Nucleation of superconductivity at a surface in a reversing magnetic field

The linearized Ginzburg–Landau operator H = −∂²/∂x² + (−i∂/∂y − A(x))² acts in the continuum half-plane, with ∂ψ/∂x = 0 at x = 0. The field B = A′ is 2 for 0 < x < 1, −1 for 1 < x < 2.5 and 1 for x > 2.5, and A(0) = 0. Enclose E, the bottom of the spectrum.

Bounds are rounded outwards (lower ones down, upper ones up), and the least values of G and the parabolas' minima are rounded down. Gaps come from the printed numbers.

Here A = 2x, −x + 3 and x − 2 in turn. For ψ = e^(iky)f(x), the potential for f is (A − k)², with lowest level E(k).

From above, take f = 15 + 2x − x² on 0 < x < 5, and 0 elsewhere.
x | ∫f² | ∫f′² | ∫Af² | ∫A²f²
0 to 1 | 3683/15 | 4/3 | 3761/15 | 35396/105
1 to 2.5 | 55923/160 | 9/2 | 287769/640 | 2877603/4480
2.5 to 5 | 18875/96 | 485/6 | 90875/384 | 904625/2688
The best k is ⟨A⟩ ≈ 1.1836, with energy 0.1095 + 1.6623 − 1.4009, so E ≤ 0.371.

At k = 1.2, for any continuous F, expanding ∫(f′ + Ff)² ≥ 0 bounds E(k) by the least of G = F′ − F² + (A − 1.2)².
x | F | G | least
0 to 0.25 | −0.28x | 1.16 − 4.8x + 3.9216x² | 0.205
0.25 to 0.5 | −0.11 + 0.16x | 1.5879 − 4.7648x + 3.9744x² | 0.199
0.5 to 0.75 | −0.13 + 0.2x | 1.6231 − 4.748x + 3.96x² | 0.199
0.75 to 1 | −0.07 + 0.12x | 1.5551 − 4.7832x + 3.9856x² | 0.209
1 to 1.25 | 0.13 − 0.08x | 3.1431 − 3.5792x + 0.9936x² | 0.221
1.25 to 1.5 | −0.12 + 0.12x | 3.3456 − 3.5712x + 0.9856x² | 0.206
1.5 to 1.75 | −0.24 + 0.2x | 3.3824 − 3.504x + 0.96x² | 0.190
1.75 to 2 | −0.31 + 0.24x | 3.3839 − 3.4512x + 0.9424x² | 0.224
2 to 2.25 | −0.23 + 0.2x | 3.3871 − 3.508x + 0.96x² | 0.211
2.25 to 2.5 | 0.13 + 0.04x | 3.2631 − 3.6104x + 0.9984x² | 0.194
2.5 to 2.75 | 0.03 + 0.08x | 10.3191 − 6.4048x + 0.9936x² | 0.220
2.75 to 3 | −0.52 + 0.28x | 10.2496 − 6.1088x + 0.9216x² | 0.217
3 to 3.25 | −0.76 + 0.36x | 10.0224 − 5.8528x + 0.8704x² | 0.194
3.25 to 3.5 | −0.89 + 0.4x | 9.8479 − 5.688x + 0.84x² | 0.218
above 3.5 | −2.29 + 0.8x | 5.7959 − 2.736x + 0.36x² | 0.597
The boundary term has the right sign, as F(0) = 0 ≥ 0, so E(1.2) ≥ 0.190, against an uncertified estimate of 0.352.

Outside −2.5 ≤ k ≤ 4.5, |A − k| ≥ 2.5 for 0 ≤ x ≤ 2.5. Any zero of A − k then has 2.5 magnetic lengths of uniform field on each side. Cut out with Neumann ends, that oscillator starts above 0.98|B|, and the potential is higher everywhere else, so E(k) ≥ 0.98. In between, E(k) − k² is a minimum of functions linear in k, so it's concave and lies above its chords. Fine step potentials bound E(k) at each node:
k | E(k) ≥ | parabola below E back to the last node (rounded) | its minimum
−2.5 | 11.502 | – | –
1 | 0.375 | k² − 1.6791k + 1.0541 | 0.349 at 0.84
1.17 | 0.351 | k² − 2.3112k + 1.6862 | 0.350 at 1.16
1.3 | 0.364 | k² − 2.3700k + 1.7550 | 0.350 at 1.19
2 | 0.827 | k² − 2.6386k + 2.1041 | 0.363 at 1.32
3.2 | 0.999 | k² − 5.0567k + 6.9403 | 0.547 at 2.53
4.5 | 0.999 | k² − 7.7000k + 15.3990 | 0.576 at 3.85
The weakest stretch, −2.5 to 1, gives E ≥ 0.349.

Finite elements at k = 1.172 give E ≤ 0.351560. Adding nodes where the bound is weakest, with each E(k) bounded to five places:
nodes | weakest k | lower | gap/max abs(B) | seconds
2 | 1.75 | −6.6 | 3.5 | 0.6
4 | 0.94 | −0.31 | 0.33 | 0.9
7 | 0.84 | 0.3499 | 8.3e-4 | 1
10 | 1.17 | 0.351471 | 4.5e-5 | 2
With 10 nodes, the parabolas stay above the unrounded upper bound outside [1.14, 1.2], so any minimizing k lies there.

At k = 1.172, ⟨x⟩ ≈ 1.68, ⟨(A − k)²⟩ ≈ 0.254 and E″ ≈ 1.6, and the regions hold 0.3079, 0.4612 and 0.2309 of the state (uncertified). The band dips at least 0.648 below the bulk Landau level 1.